Enclosing the natural occupation numbers of 2-quinolone

2-Quinolone, C₉H₇NO, has the SMILES O=c1ccc2ccccc2[nH]1, whose order numbers its heavy atoms. It is held planar, with these (y, z) in Å: O1 (−0.87, 3.66), C2 (−0.35, 2.55), C3 (1.09, 2.28), C4 (1.58, 1.02), C5 (0.72, −0.13), C6 (1.19, −1.46), C7 (0.31, −2.53), C8 (−1.07, −2.30), C9 (−1.57, −1.00), C10 (−0.68, 0.09), N11 (−1.14, 1.39). Hydrogens lie on the outer bisectors, with C–H = 1.09 Å and N–H = 1.01 Å. Ĥ is the Coulomb Hamiltonian of 8 of its 12 valence π electrons (68 electrons in all are frozen) in 8 orbitals: π₃² π₄² π₅² π₆² of Hartree–Fock (RHF) in 6-31G, and the lowest 4 of the 5 virtual π combinations closest to the STO-3G space. Its rounded integrals define a finite-basis problem, not the continuum one. Energies are in mEh, with totals counted from E(RHF) = −474.042 Eh. The Fock levels are π₃ −456 (33% on N11), π₄ −429 (23% on C4), π₅ −337 (28% on C9), π₆ −306 (17% each on C5 and C7), π₇ 140 (21% on C4), π₈ 208 (29% on C10), π₉ 247 (18% on C9) and π₁₀ 354. Percentages are uncertified weights of orbitals on atoms and, below, of vectors in excitations i → a of the RHF determinant (only the largest are listed).

ψ is the lowest of 1764 ¹A′ states (in Cs), and n₁ ≥ … ≥ n₈ are the eigenvalues of its spin-summed one-electron density matrix. Given sharp floors L under its energy and β under the next level, bound them from the energies E and occupations of trial states φ: configuration interaction truncated by excitation rank. Bounds are rounded outwards. Widths are taken from the printed bounds; other table entries, intermediate steps and diagnostics use unrounded values.

As an exception, sums of occupations come from their rounded bounds. The margin (±) from Weyl's inequality is rounded up.

The second ¹A′ level (68% π₆ → π₇), rounded down, is β = 193. A verified Cholesky factorization of Ĥ − β plus a rank-one term proves that only ψ lies below it (this step needs the whole matrix, and is not timed below). A converged Temple bound gives L ≈ −64.588. By Eckart, the angle between φ and ψ has sin²θ ≤ (E − L)/(β − L). Half of any orbital's occupation is a probability, sin²α, and no measurement separates two states by more than their angle, so α moves by at most θ. By min–max this holds for each n_k.

CISD lies 3.9894 above L, so θ ≤ arcsin √(3.9894/257.588) ≈ 0.1248. Its n₅ = 0.0579 has α = 0.1710, so ψ's lies between 2 sin²(0.1710 − θ) and 2 sin²(0.1710 + θ), in [0.004, 0.170]. Its n₄ = 1.9460 has α = 1.4057, so ψ's lies between 2 sin²(1.4057 − θ) and 2 sin²(1.4057 + θ), in [1.836, 1.997]. Weyl's inequality with the trace distance gives only n₅ = 0.0579 ± 0.249, which does not even prove it positive. The last column divides by the uncertified true n₅ = 0.0693.
φ | dimension | ms to find φ | E − L | θ ≤ | true θ (uncertified) | n₄ of φ | of ψ | n₅ of φ | of ψ | width/n₅
RHF | 1 | <0.1 | 64.6 | 0.525 | 0.30 | 2 | [1.498, 2] | 0 | [0, 0.502] | 7.2
CISD | 153 | 1 | 3.99 | 0.125 | 0.058 | 1.9460 | [1.836, 1.997] | 0.0579 | [0.004, 0.170] | 2.4
CISDT | 569 | 20 | 3.32 | 0.114 | 0.052 | 1.9441 | [1.845, 1.995] | 0.0598 | [0.007, 0.161] | 2.2
CISDTQ | 1195 | 160 | 0.0837 | 0.0181 | 0.0064 | 1.9354 | [1.922, 1.948] | 0.0689 | [0.056, 0.083] | 0.39
CISDTQ5 | 1611 | 360 | 0.0563 | 0.0148 | 0.0051 | 1.9353 | [1.924, 1.946] | 0.0690 | [0.058, 0.081] | 0.33
CISDTQ56 | 1747 | 440 | 0.000435 | 0.00131 | 0.00039 | 1.9351 | [1.9341, 1.9361] | 0.0693 | [0.0683, 0.0703] | 0.029

With CISDTQ56's θ ≤ 0.00131:
occupation | φ's natural orbital | in φ | α | in ψ
n₁ | 79% π₃ | 1.9810 | 1.4731 | [1.9804, 1.9815]
n₂ | 89% π₄ | 1.9599 | 1.4288 | [1.9592, 1.9607]
n₃ | 53% π₆ | 1.9462 | 1.4060 | [1.9453, 1.9471]
n₄ | 62% π₅ | 1.9351 | 1.3897 | [1.9341, 1.9361]
n₅ | 95% π₇ | 0.0693 | 0.1872 | [0.0683, 0.0703]
n₆ | 83% π₈ | 0.0504 | 0.1594 | [0.0495, 0.0513]
n₇ | 66% π₉ | 0.0398 | 0.1416 | [0.0390, 0.0406]
n₈ | 75% π₁₀ | 0.0183 | 0.0958 | [0.01780, 0.01880]

The weak occupations, from n₅ on, add up to [0.1746, 0.1810], while 8 less the others gives [0.1746, 0.1810]. Between 0.02 and 1.98, a common rule for choosing active orbitals, lie n₂ to n₇, and provably no others. Lowering L by 0.1 would widen n₅ to [0.055, 0.085], by 1 to [0.031, 0.122] and by 10 to [0, 0.278].